The best order of 6 unequal ions in a linear harmonic trap

6 classical particles move on the x axis: 2 of kind A (charge q = 2, trap energy 1.5x²), 2 of kind B (charge q = 3, trap energy 1.5x²) and 2 of kind C (charge q = 4, trap energy x²). A pair at distance r adds qq′/r. Find the order in the ground state, and enclose its energy E₀.

Bounds, including the cost of other orders, are rounded outwards (lower ones down, upper ones up), and the closest rival's energy down and its slack up. Percentages come from the printed bounds.

Clusters first. Write each trap energy as kx²/2. The k total 16, so Lagrange's identity bounds the trap energy below by Σ_pairs kk′r²/32, and each pair can be minimized alone.
pair | number | energy | best r | minimum
AA | 1 | (9/32)r² + 4/r | 1.923 | 3.1201
AB | 4 | (9/32)r² + 6/r | 2.201 | 4.0885
AC | 4 | (3/16)r² + 8/r | 2.773 | 4.3267
BB | 1 | (9/32)r² + 9/r | 2.52 | 5.3575
BC | 4 | (3/16)r² + 12/r | 3.175 | 5.6696
CC | 1 | (1/8)r² + 16/r | 4 | 6.0000
So E₀ ≥ 70.81. The sum of a triple's three such pair energies has the minimum (certified as below) AAB 12.387 (×2), AAC 12.570 (×2), BAB 14.583 (×2), BAC 14.787 (×8), CAC 15.040 (×2), BBC 18.057 (×2), CBC 18.220 (×2). Each pair lies in 4 triples, and dividing the total by 4 gives E₀ ≥ 75.00. The 15 clusters of 4, divided by 6, give 78.96. The 6 clusters of 5, divided by 4, give 82.30.

In a fixed order each pair energy is convex in x′ − x, so it lies above its tangent at trial positions, a constant force qq′/r². The particles then decouple. With G the net force on one from the others, minimizing kx²/2 − Gx gives E ≥ E_trial − Σ (kx − G)²/(2k) for that whole order. Take CBAABC at −3.24, −1.5, −0.43, 0.43, 1.5, 3.24. For each later particle, a row gives the distance, the pair energy and the force on that particle.
C₁ | 1.74, 6.8966, 3.964 | 2.81, 2.847, 1.013 | 3.67, 2.1798, 0.594 | 4.74, 2.5316, 0.534 | 6.48, 2.4691, 0.381
B₂ | 1.07, 5.6075, 5.241 | 1.93, 3.1088, 1.611 | 3, 3, 1 | 4.74, 2.5316, 0.534
A₃ | 0.86, 4.6512, 5.408 | 1.93, 3.1088, 1.611 | 3.67, 2.1798, 0.594
A₄ | 1.07, 5.6075, 5.241 | 2.81, 2.847, 1.013
B₅ | 1.74, 6.8966, 3.964
particle | G | kx | slack
C₁ | −6.486 | −6.48 | 9.00×10⁻⁶
B₂ | −4.422 | −4.5 | 0.00101
A₃ | −1.359 | −1.29 | 0.000794
A₄ | 1.359 | 1.29 | 0.000794
B₅ | 4.422 | 4.5 | 0.00101
C₆ | 6.486 | 6.48 | 9.00×10⁻⁶
The rows' pair energies sum to 16.9241 + 14.2479 + 9.9398 + 8.4545 + 6.8966, and the trap adds 28.2999. The minimum for CBAABC is therefore in [84.7591, 84.7628].

trial for CBAABC | lower | upper | gap/E₀
equal spacing 1.3 from −3.25, matched to the equilibrium | 62 | 89 | 32%
equilibrium rounded to 0.1 | 84.07 | 84.82 | 0.88%
equilibrium rounded to 0.01 | 84.7591 | 84.7628 | 0.0044%
equilibrium rounded to 0.001 | 84.762410 | 84.762446 | 4.2×10⁻⁵%
Measured from the final upper bound, the cluster bounds leave 16%, 12%, 6.8% and 2.9%.

The closest rival, CABABC, taken at −3.16, −1.55, −0.53, 0.47, 1.53, 3.27, has the unbalanced forces −0.041, 0.012, 0.14, −0.183, 0.085, 0.006, so it can't go below its energy less its slack, 85.740 − 0.011 = 85.729. Certifying all 48 orders (up to reflection) at their equilibria, in interval arithmetic, took 0.09 s. The table has the lowest 14 and the highest two.
rank | order | spacings | E, at least
1 | CBAABC | 1.74, 1.07, 0.86, 1.07, 1.74 | 84.762441
2 | CABABC | 1.62, 1.02, 0.99, 1.07, 1.74 | 85.739
3 | CAABBC | 1.62, 0.90, 0.98, 1.20, 1.74 | 85.84
4 | CABBAC | 1.61, 1.02, 1.13, 1.02, 1.61 | 86.78
5 | BBAACC | 1.31, 1.02, 0.86, 1.25, 1.78 | 89.59
6 | BCAABC | 1.36, 1.18, 0.86, 1.06, 1.74 | 90.25
7 | BABACC | 1.19, 0.98, 0.99, 1.26, 1.78 | 90.42
8 | BAABCC | 1.19, 0.87, 0.98, 1.40, 1.77 | 90.45
9 | BCABAC | 1.36, 1.19, 0.99, 1.01, 1.61 | 91.30
10 | BCBAAC | 1.35, 1.32, 0.97, 0.90, 1.61 | 91.52
11 | ABABCC | 1.06, 1.01, 0.99, 1.39, 1.77 | 92.63
12 | ABBACC | 1.06, 1.14, 0.99, 1.26, 1.77 | 92.67
13 | BACABC | 1.17, 1.06, 1.08, 1.06, 1.73 | 92.84
14 | BBACAC | 1.30, 1.02, 1.09, 1.09, 1.60 | 92.86
47 | AACCBB | 0.92, 1.00, 1.33, 1.21, 1.26 | 104.49
48 | ABCCBA | 1.01, 1.18, 1.33, 1.18, 1.01 | 106.90
The first equilibrium's energy is at most 84.762442. So 84.762441 ≤ E₀ ≤ 84.762442, and the ground state is CBAABC. Any inequivalent order costs at least 0.97 more, about 1.1% of E₀.